Certifying the spin gap of an eight-site piece of the triangular lattice in the attractive Hubbard model

The sites, with one orbital each, lie on a triangular grid:

 1   2   3
   4   5   6   7
             8

The 12 nearest-neighbour bonds are 1–2–3, 4–5–6–7–8, 1–4, 2–4, 2–5, 3–5, 3–6 and 6–8. The Hamiltonian is H = −t Σ hᵢⱼ + U Σ nᵢ↑nᵢ↓, where hᵢⱼ = Σσ (c†ᵢσ cⱼσ + h.c.) hops along a bond. Here t = 1 and U = −4, so energies are in units of t.

For 10 electrons in this finite lattice model, E(S) is the lowest energy with total spin S. Which spin lies lowest, and by how much?

Bounds are rounded outwards (lower ones down, upper ones up). Gaps and percentages come from the rounded numbers.

The one-electron levels are −3.278, −2.018, −0.732, 0.459, 1 (twice), 1.596 and 1.972, so 10 free electrons leave an open shell, with two in the two orbitals at 1. That level is spanned by |1⟩ − |2⟩ + |6⟩ − |7⟩ and |1⟩ − |2⟩ + |6⟩ − |8⟩. Lieb's theorem for attraction gives a singlet ground state, but not the size of the gap.

S | multiplets | free electrons | E(S) ≤ (numerical eigenvector)
0 | 1,176 | −9.14 | −24.772
1 | 1,512 | −9.14 | −22.536
2 | 420 | −8.00 | −19.112
3 | 28 | −5.30 | −13.295

The trial states suggest Δ = E(1) − E(0) ≈ 2.236, but a positive lower bound on Δ needs a lower bound on E(1) above −24.772. We minimize ⟨H⟩ over moments for which ⟨A†B⟩ is a positive semidefinite matrix, and verify the dual solution in interval arithmetic. The sector enters as ⟨A†Z⟩ = 0 for Z = Σnᵢ − 10 and the total Sᶻ − S and S⁺, which annihilate a multiplet's top state. Moments are averaged over the symmetry (7↔8). Rung 0 draws A and B from 1, cᵢσ, nᵢ, nᵢ↑nᵢ↓, cᵢ↑cᵢ↓ and the spins Sᵢ, and each later rung adds a family, all together with adjoints, spin-rotated images and i ↔ j.

rung | added | moments | seconds | E(0) ≥ | E(1) ≥ | Δ ≥ | Δ ≤
0 | – | 167 and 304 | 0.1 | −29.137 | −25.137 | −0.365 | 6.601
1 | nᵢ↓cᵢ↑ on the 8 sites | 232 and 434 | 0.1 | −25.593 | −23.464 | 1.308 | 3.057
2 | c†ⱼ↓cᵢ↑cᵢ↓ on the 12 bonds | 607 and 1183 | 1.1 | −25.387 | −23.228 | 1.544 | 2.851
3 | nᵢcⱼ↑ on the 12 bonds | 1163 and 2284 | 4.9 | −24.941 | −22.804 | 1.968 | 2.405
4 | c†ᵢσ cⱼσ′ and cᵢσ cⱼσ′ on the 12 bonds | 1466 and 3151 | 12 | −24.938 | −22.780 | 1.992 | 2.402
5 | c†ₖ↓cᵢ↑cᵢ↓ on the 9 pairs i, k two bonds apart | 1918 and 4064 | 22 | −24.896 | −22.722 | 2.050 | 2.360

Rung 1 is the first to prove Δ > 0, and the last bracket is 14% as wide as the expected gap. For the other spins, rung 0 without the condition on S⁺ gives E(S) ≥ −20.000 for all S ≥ 2. So the ground state is a singlet, and these bounds put every other spin at least 2.050 higher. Here the sectors are small enough for verified Cholesky factorizations of H − E. With the numerical eigenvectors they give −24.7726 ≤ E(0) ≤ −24.7725 and −22.5369 ≤ E(1) ≤ −22.5368, so 2.2356 ≤ Δ ≤ 2.2358. The differences of each rung's two lower bounds, 2.129, 2.159, 2.137, 2.158 and 2.174 from rung 1 on, are only estimates. At rung 2, a rotation-invariant mixture with only ⟨S²⟩ ≥ 2 has 607 moments and gives E(1) ≥ −25.387, a loss of 2.159. Keeping Sᶻ = 1 but dropping the condition on S⁺ gives −23.228, with no loss at these digits.

Some uncertified moments at rung 5, beside the symmetry-averaged trial states', are:

moment | S = 0, optimum | S = 0, trial | S = 1, optimum | S = 1, trial
⟨Sᶻ₁⟩ | 0.000 | 0.000 | 0.120 | 0.153
⟨Sᶻ₂⟩ | 0.000 | 0.000 | 0.154 | 0.162
⟨Sᶻ₃⟩ | 0.000 | 0.000 | 0.130 | 0.155
⟨Sᶻ₄⟩ | 0.000 | 0.000 | 0.125 | 0.151
⟨Sᶻ₅⟩ | 0.000 | 0.000 | 0.134 | 0.143
⟨Sᶻ₆⟩ | 0.000 | 0.000 | 0.149 | 0.177
⟨Sᶻ₇⟩ | 0.000 | 0.000 | 0.094 | 0.029
⟨h₁₂⟩ | 0.783 | 0.810 | 0.726 | 0.646
⟨h₁₄⟩ | 0.481 | 0.437 | 0.642 | 0.863
⟨h₂₃⟩ | 0.800 | 0.760 | 0.858 | 0.896
⟨h₂₄⟩ | 0.579 | 0.596 | 0.619 | 0.763
⟨h₂₅⟩ | 0.515 | 0.548 | 0.497 | 0.546
⟨h₃₅⟩ | 0.550 | 0.584 | 0.558 | 0.719
⟨h₃₆⟩ | 0.725 | 0.728 | 0.757 | 0.781
⟨h₄₅⟩ | 0.959 | 0.967 | 0.849 | 0.847
electrons per orbital at 0.459 | 1.499 | 1.485 | 1.359 | 1.003
electrons per orbital at 1.000 | 1.123 | 1.137 | 1.192 | 1.490
electrons per orbital at 1.596 | 0.349 | 0.351 | 0.321 | 0.103
electrons per orbital at 1.972 | 0.226 | 0.230 | 0.160 | 0.129

For other values of U the first rungs give these lower bounds on Δ.

U | E(0) ≤ | E(1) ≤ | difference | rung 1 | rung 2 | rung 3
−8 | −42.965 | −37.695 | 5.270 | 3.968 | 4.301 | 4.851
−2 | −16.486 | −15.413 | 1.073 | 0.558 | 0.693 | 0.945
1 | −6.192 | −6.306 | −0.114 | −0.234 | −0.206 | −0.147
2 | −3.480 | −3.668 | −0.188 | −0.542 | −0.490 | −0.324
4 | 1.410 | 1.170 | −0.240 | −1.034 | −0.977 | −0.596
8 | 10.097 | 9.943 | −0.154 | −1.481 | −1.430 | −0.720
16 | 26.478 | 26.432 | −0.046 | −1.736 | −1.706 | −0.685